Ground-state bootstrap of a circuit of five Josephson junctions on three islands

Superconducting islands 1, 2 and 3 and the ground, 0, are joined by the junctions 1–0 (area 0.75), 1–2 (two pairs at a time, flux phase π), 1–3 (flux phase π), 2–0 and 3–0. A junction of the default area, 1, has capacitance C and Josephson energy 10, in units of e²/2C. A further capacitance 2C joins 2–3. H = 4nᵀc⁻¹n + V, where c is the capacitance matrix in units of C, nⱼ = −i ∂/∂φⱼ counts Cooper pairs, with no cut-off, and
  V = −7.5 cos φ₁ − 10 cos φ₂ − 10 cos φ₃ + 10 cos(φ₁ − φ₃) + 10 cos(2φ₁ − 2φ₂).
Bound the ground energy E₀ on both sides.

Bounds are rounded outwards (lower ones down, upper ones up). Gaps and growth factors come from the printed numbers.

Here c = [2.75, −1, −1; −1, 4, −2; −1, −2, 4], so the charging energy is (48n₁² + 48n₁n₂ + 48n₁n₃ + 40n₂² + 52n₂n₃ + 40n₃²)/21. The ground state is invariant under (φ₁, φ₂, φ₃) → (−φ₁, −φ₂, −φ₃). For an angle θ, write i[H, θ] = 2κm with [θ, m] = i, and V′ = i[m, V]. The stationarity of m sin tθ is the recursion 2κt⟨m cos tθ m⟩ = ⟨V′ sin tθ⟩ − ½κt³⟨cos tθ⟩. For instance, at t = 1:
  θ = 2φ₁ − 2φ₂: κ = 160/21, m = 0.3n₁ − 0.2n₂ − 0.025n₃, V′ = 2.25 sin φ₁ − 2 sin φ₂ − 0.25 sin φ₃ − 3.25 sin(φ₁ − φ₃) − 10 sin(2φ₁ − 2φ₂)
    ⟨m cos θ m⟩ = (−840 + 168⟨cos(2φ₁ − φ₂)⟩ + 189⟨cos(φ₁ − 2φ₂)⟩ − 640⟨cos(2φ₁ − 2φ₂)⟩ − 273⟨cos(φ₁ − 2φ₂ + φ₃)⟩ − 189⟨cos(3φ₁ − 2φ₂)⟩ + 21⟨cos(2φ₁ − 2φ₂ + φ₃)⟩ − 21⟨cos(2φ₁ − 2φ₂ − φ₃)⟩ − 168⟨cos(2φ₁ − 3φ₂)⟩ + 273⟨cos(3φ₁ − 2φ₂ − φ₃)⟩ + 840⟨cos(4φ₁ − 4φ₂)⟩)/2560
  θ = φ₁: κ = 16/7, m = n₁ + 0.5n₂ + 0.5n₃, V′ = 7.5 sin φ₁ + 5 sin φ₂ + 5 sin φ₃ − 5 sin(φ₁ − φ₃) − 10 sin(2φ₁ − 2φ₂)
    ⟨m cos θ m⟩ = (105 − 32⟨cos φ₁⟩ − 70⟨cos φ₃⟩ − 105⟨cos 2φ₁⟩ − 70⟨cos(φ₁ + φ₂)⟩ − 70⟨cos(φ₁ + φ₃)⟩ + 70⟨cos(φ₁ − φ₃)⟩ + 70⟨cos(φ₁ − φ₂)⟩ + 70⟨cos(2φ₁ − φ₃)⟩ − 140⟨cos(φ₁ − 2φ₂)⟩ + 140⟨cos(3φ₁ − 2φ₂)⟩)/128

For a real periodic F, H is the local energy ε = (H exp F)/exp F plus a positive form in the operators ∂ⱼ − ∂ⱼF. Take
  F = 0.6 cos φ₁ + 1.1 cos φ₂ + 1.1 cos φ₃ − 1.1 cos(φ₁ − φ₃) − 0.6 cos(2φ₁ − 2φ₂)
  ∂₁F = −0.6 sin φ₁ + 1.1 sin(φ₁ − φ₃) + 1.2 sin(2φ₁ − 2φ₂)
  ∂₂F = −1.1 sin φ₂ − 1.2 sin(2φ₁ − 2φ₂)
  ∂₃F = −1.1 sin φ₃ − 1.1 sin(φ₁ − φ₃)
  ε = (−5502 − 5467 cos φ₁ − 8300 cos φ₂ − 7508 cos φ₃ + 432 cos 2φ₁ + 792 cos(φ₁ + φ₂) + 792 cos(φ₁ + φ₃) + 7508 cos(φ₁ − φ₃) − 792 cos(φ₁ − φ₂) + 1210 cos 2φ₂ + 1573 cos(φ₂ + φ₃) − 1573 cos(φ₂ − φ₃) + 1210 cos 2φ₃ − 792 cos(2φ₁ − φ₃) + 1056 cos(2φ₁ − φ₂) + 121 cos(φ₁ + φ₂ − φ₃) − 968 cos(φ₁ − 2φ₃) − 121 cos(φ₁ − φ₂ − φ₃) + 864 cos(φ₁ − 2φ₂) + 1210 cos(2φ₁ − 2φ₃) + 5700 cos(2φ₁ − 2φ₂) − 1716 cos(φ₁ − 2φ₂ + φ₃) − 864 cos(3φ₁ − 2φ₂) + 132 cos(2φ₁ − 2φ₂ + φ₃) − 132 cos(2φ₁ − 2φ₂ − φ₃) − 1056 cos(2φ₁ − 3φ₂) + 1716 cos(3φ₁ − 2φ₂ − φ₃) + 1440 cos(4φ₁ − 4φ₂))/1050
A sum of squares proves ε ≥ −25.4, so E₀ ≥ −25.4.

At level L, an operator O combines products of up to L of V's exponentials, and of up to L − 1 with one nⱼ. Every state has ⟨O†O⟩ ≥ 0, and the ground state is stationary and has ⟨O†[H, O]⟩ ≥ 0 too. The least and greatest ⟨H⟩ that they allow bound E₀, by exactly checked semidefinite duals. The gap is from the lower bound to the best trial energy, relative to the zero-point energy, E₀ − min V ≈ 11.7.

L | operators | lower, from ⟨O†O⟩ alone | lower | upper | gap | seconds
1 | 14 | −24.27 | −23.84 | none | 0.12 | 0.1
2 | 88 | −22.53 | −22.455 | −15.15 | 0.0033 | 36

Trial states give E₀ ≤ −18.44 (a product state) and E₀ ≤ −22.416 (all |nⱼ| ≤ 13). With constraints left out at level 2:

restriction | lower | distance from the best trial energy grows by
no new operator uses 2φ₁ − 2φ₂ | −22.71 | ×7.5
no new operator uses φ₁ | −22.477 | ×1.6
no new operator uses φ₃ | −22.484 | ×1.7

The constraints bound other means too. The last two columns are uncertified.

mean of | certified at level 2, with ⟨H⟩ ≤ the trial energy | an optimum of ⟨O†O⟩ ≥ 0 at level 1 | product state
cos φ₁ | [0.011, 0.037] | 0.30 | 0.094
cos(2φ₁ − 2φ₂) | [−0.711, −0.689] | −0.70 | −0.44
cos(φ₁ − φ₃) | [−0.612, −0.592] | −0.53 | −0.48
cos φ₂ | [0.8625, 0.8690] | 0.85 | 0.91

The harmonic approximation min V + ½Σω, with min V ≈ −34.150 and ω ≈ 4.88, 6.96, 13.13, gives −21.665, which is provably too high.